23 + 2 + 2 unequal charges on the sphere S² with the Coulomb repulsion 1/r

27 classical particles lie on the unit sphere in ℝ³: 23 of kind A with charge q = 1, 2 of kind B with charge q = 2 and 2 of kind C with charge q = 3. A pair at chord distance r has the energy qq′ times 1/r. Enclose the lowest total energy E₀.

Bounds are rounded outwards (lower ones down, upper ones up). Unless stated otherwise, gaps come from the printed bounds.

With t = x·y = 1 − r²/2, two unit charges have f(t) = 1/(2 − 2t)^(1/2). The zonal polynomials of S² are P₁ = t, P₂ = (3t² − 1)/2, P₃ = (5t³ − 3t)/2, P₄ = (35t⁴ − 30t² + 3)/8, … By the addition theorem, Σ_ij z_i z_j P_k(t_ij) ≥ 0 for any weights z.

First take z = q. Then any h = Σ c_k P_k ≤ f with c₁, c₂, … ≥ 0 gives E₀ ≥ [1089c₀ − 49h(1)]/2, as Σq = 33 and Σq² = 49. That is the Delsarte–Yudin problem for M = 1089/49 ≈ 22.224 equal particles. If their low multipoles vanished, a particle's partners would have Σ t^j = M⟨t^j⟩ − 1, with the uniform average ⟨t^j⟩, that is −1, 6.4082, −1, 3.4449, −1, 2.1749, … The best h of degree m touches f at the nodes t of their Gauss or Radau rule, with weights w, and proves 24.5 Σ w f. The table skips some m, and uses the unrounded t and w.
m | t (w) | f(t) | lower bound
1 | −0.047 (21.22) | 0.6910 | 359.3
2 | −1 (5.27), 0.267 (15.96) | 0.5000, 0.8261 | 387.5
3 | −0.602 (10.46), 0.493 (10.76) | 0.5586, 0.9927 | 404.9
4 | −1 (2.3), −0.339 (10.64), 0.591 (8.29) | 0.5000, 0.6112, 1.105 | 411.91
5 | −0.795 (5.61), −0.087 (9.12), 0.656 (6.49) | 0.5277, 0.6782, 1.205 | 415.74
7 | −0.908 (2.63), −0.518 (5.9), 0.095 (7.23), 0.689 (5.46) | 0.5119, 0.5740, 0.7431, 1.267 | 417.21

A single h touches f at the same t for all pairs, whatever their charges. Instead give pairs of the kinds a and b their own h_ab = c_ab + Σ G_k[a, b] P_k ≤ f. If the matrices G_k are positive semidefinite, each multipole term T_k = ½ Σ_ij q_i q_j G_k[a_i, a_j] P_k(t_ij) is nonnegative, and E is a constant plus Σ_pairs qq′(f − h_ab) + Σ T_k. A certificate of degree 3, checked in interval arithmetic, is
h_AA = 0.8247 + 0.551 P₁ + 0.302 P₂ + 0.146 P₃
h_AB = 0.8219 + 0.527 P₁ + 0.275 P₂ + 0.117 P₃
h_AC = 0.8177 + 0.506 P₁ + 0.251 P₂ + 0.096 P₃
h_BB = 0.8176 + 0.505 P₁ + 0.251 P₂ + 0.095 P₃
h_BC = 0.8122 + 0.484 P₁ + 0.229 P₂ + 0.077 P₃
h_CC = 0.8062 + 0.465 P₁ + 0.209 P₂ + 0.064 P₃
The G_k pass an exact positivity test, with determinants 1.7×10⁻⁷, 1.0×10⁻⁸, 1.6×10⁻⁷. The constant is qq′c_ab for each pair, less ½q² Σ_k G_k[a, a] for each particle:
E₀ ≥ 253 × 0.8247 + 92 × 0.8219 + 138 × 0.8177 + 4 × 0.8176 + 24 × 0.8122 + 9 × 0.8062 − 11.5 × 0.999 − 4 × 0.851 − 9 × 0.738 = 405.591.

Semidefinite programs give the best certificates. The middle columns are the dual optimum's nearest shell with at least 0.05 partners, as t (partners), and are uncertified.
degree | A around A | A around B | A around C | B around B | B around C | C around C | lower bound | seconds
1 | −0.017 (22) | −0.049 (23) | −0.082 (23) | −0.082 (1) | −0.116 (2) | −0.151 (1) | 359.4 | 0.1
2 | 0.309 (16.93) | 0.264 (16.96) | 0.217 (15.83) | 0.217 (0.27) | 0.168 (2) | 0.115 (1) | 387.8 | 0.1
3 | 0.543 (11.32) | 0.486 (10.84) | 0.426 (11.59) | 0.426 (1) | 0.361 (1.07) | 0.292 (0.63) | 405.6 | 0.2
6 | 0.756 (5.4) | 0.668 (5.99) | 0.568 (8.04) | 0.568 (0.44) | 0.455 (0.95) | −0.907 (1) | 419.23 | 0.3
9 | 0.778 (4.23) | 0.697 (6.56) | 0.63 (7.04) | 0.046 (1) | −0.025 (0.94) | −0.618 (1) | 420.461 | 0.5
15 | 0.78 (4.16) | 0.697 (6.54) | 0.628 (7.09) | −0.024 (1) | −0.035 (1.28) | −0.58 (0.69) | 420.485 | 1.1
24 | 0.78 (4.16) | 0.697 (6.54) | 0.628 (7.08) | −0.014 (1) | −0.036 (1.3) | −0.583 (0.74) | 420.486 | 2.1

The best of 800 numerical descents (point group C1) has its nearest pairs in these ranges (up to four in a row).
pairs | t (partners) | energy of all such pairs
A around A | 0.82 to 0.66 (4.35), 0.56 to 0.03 (6.43), −0.04 to −0.98 (11.22) | 213.8633
A around B | 0.73 to 0.6 (5.5), 0.23 to 0.1 (6.5), −0.07 (0.5), −0.25 to −0.44 (6) | 73.5477
A around C | 0.66 to 0.59 (6), 0.19 to −0.03 (6.5), −0.24 (1), −0.39 to −0.57 (5.5) | 105.9691
B around B | −0.54 (1) | 2.2811
B around C | 0.51 (1), −0.05 (0.5), −0.94 (0.5) | 19.2863
C around C | −0.23 (1) | 5.7422
So 420.486 ≤ E₀ ≤ 420.690. Relative to the correlation energy (the 99.31 saved over random positions), the gap is 3.5% with a single h of degree 7, and with matrices 62% at degree 1, 33% at 2, 15% at 3, 1.5% at 6, 0.23% at 9, 0.21% at 15 and 0.21% at 24.

From unrounded values, the last gap comes from f − h on AA pairs (33%), f − h on BC pairs (11%), T₉ (9%), T₈ (7%) and other terms, each no larger (40% in all). In the degree-24 certificate, the top eigenvectors of G₁, G₂, …, times the charges, weight a C 2.61, 2.25, 1.8, 1.29, 0.71, 0.07, −0.64 times as much as an A, against the charge ratio 3.